Ground-state positivity for an Ising–XXZ model on an open chain of four sites

Each site has a spin ½ with Pauli matrices X, Y, Z, and a string is a product of these. Without a trial state, bound ⟨O⟩ from below in every ground state, for
  (a) H = 2Z₁Z₂ + 4Z₂Z₃ + 2Z₃Z₄ + X₁X₂ + Y₁Y₂ + X₃X₄ + Y₃Y₄
    O = −Y₁Y₂
  (b) H = 3Z₁Z₂ + 3Z₂Z₃ + 3Z₃Z₄ + 4X₁X₂ + 4Y₁Y₂ + 4X₃X₄ + 4Y₃Y₄
    O = −Y₃Y₄

Lower bounds are rounded down. Percentages come from the rounded numbers as printed.

(a) No operator A can lower a ground state's energy E₀, so ⟨A†[H, A]⟩ = ⟨A†(H − E₀)A⟩ ≥ 0. Write Re for the Hermitian part. Take
  A₁ = X₁ − iY₁Z₂
    [H, A₁] = 4iY₁Z₂ − 4X₁ + 2X₂ − 2iZ₁Y₂
    Re(A₁†[H, A₁]) = −8 − 8Z₁Z₂ + 4X₁X₂ − 4Y₁Y₂
  A₂ = 2Z₂ − iY₁X₂
    [H, A₂] = 2Z₁ − 4iX₁Y₂ + 8Y₁Y₂Z₃ + 4iY₁X₂ − 2Z₂
    Re(A₂†[H, A₂]) = −8 + 8Z₁Z₂ − 10X₁X₂ − 8Z₂Z₃ − 10Y₁Y₂
Let W = 5Re(A₁†[H, A₁]) + 2Re(A₂†[H, A₂]), and compare it with O term by term:
operator | coefficient in W | in 40·O
Y₁Y₂ | 5·(−4) + 2·(−10) = −40 | −40
Z₁Z₂ | 5·(−8) + 2·8 = −24 | 0
X₁X₂ | 5·4 + 2·(−10) = 0 | 0
Z₂Z₃ | 2·(−8) = −16 | 0
1 | 5·(−8) + 2·(−8) = −56 | 0
So 40·O = W + 56 + 24Z₁Z₂ + 16Z₂Z₃. As ⟨W⟩ ≥ 0 and no string's mean exceeds 1 in size, ⟨O⟩ ≥ (56 − 24 − 16)/40 = 2/5 = 0.4.

Numerically (uncertified) the mean is 0.707, of which the bound proves 57%.

(b) A commutator with H has mean 0 in any eigenstate. Take
  A₁ = 3X₃ + 4iZ₃Y₄ + iZ₂Y₃ − 2iY₃Z₄ − 3X₄
    [H, A₁] = 18iZ₂Y₃ − 38X₃ − 6Z₂X₃Z₄ − 8Z₂Z₃X₄ + 42iY₃Z₄ + 40X₄ − 42iZ₃Y₄ + 8X₁Y₂Y₃ − 8Y₁X₂Y₃
    Re(A₁†[H, A₁]) = −468 − 4Z₂Z₃ + 20Z₂Z₄ − 482Z₃Z₄ + 478X₃X₄ − 484Y₃Y₄ − 8X₁X₂ − 8Y₁Y₂ − 32X₁Y₂X₃Y₄ + 32Y₁X₂X₃Y₄ − 24X₁Y₂Y₃X₄ + 24Y₁X₂Y₃X₄
  A₂ = 2X₃Y₄ − iZ₂ − 6iZ₄ − 3Y₃X₄
    [H, A₂] = 12iZ₂Y₃Y₄ − 40iZ₃ + 18iZ₂X₃X₄ + 48Y₃X₄ − 48X₃Y₄ − 8X₁Y₂ + 8Y₁X₂ + 40iZ₄
    Re(A₂†[H, A₂]) = −480 − 38Z₂Z₃ − 500Y₃Y₄ + 32Z₂Z₄ + 480Z₃Z₄ − 8X₁X₂ − 16X₁Y₂X₃Y₄ − 8Y₁Y₂ + 16Y₁X₂X₃Y₄ − 506X₃X₄ + 24X₁Y₂Y₃X₄ − 24Y₁X₂Y₃X₄
  i[H, Z₂X₃Y₄]/2 = −3Y₃Y₄ + 4X₁Y₂X₃Y₄ − 4Y₁X₂X₃Y₄ − 4Z₂Z₄ + 4Z₂Z₃, whose mean is 0
Let W = Re(A₁†[H, A₁]) + Re(A₂†[H, A₂]) + 12(i[H, Z₂X₃Y₄]/2):
operator | in W | in 1020·O
Y₃Y₄ | −484 − 500 + 12·(−3) = −1020 | −1020
Z₂Z₃ | −4 − 38 + 12·4 = 6 | 0
Z₂Z₄ | 20 + 32 + 12·(−4) = 4 | 0
Z₃Z₄ | −482 + 480 = −2 | 0
X₃X₄ | 478 − 506 = −28 | 0
X₁X₂ | −8 − 8 = −16 | 0
Y₁Y₂ | −8 − 8 = −16 | 0
X₁Y₂X₃Y₄ | −32 − 16 + 12·4 = 0 | 0
Y₁X₂X₃Y₄ | 32 + 16 + 12·(−4) = 0 | 0
X₁Y₂Y₃X₄ | −24 + 24 = 0 | 0
Y₁X₂Y₃X₄ | 24 − 24 = 0 | 0
1 | −468 − 480 = −948 | 0
So 1020·O = W + 948 − 6Z₂Z₃ − 4Z₂Z₄ + 2Z₃Z₄ + 28X₃X₄ + 16X₁X₂ + 16Y₁Y₂. Thus ⟨O⟩ ≥ (948 − 6 − 4 − 2 − 28 − 16 − 16)/1020 = 73/85 ≥ 0.8588.

Numerically the mean is 0.983, of which the bound proves 87%.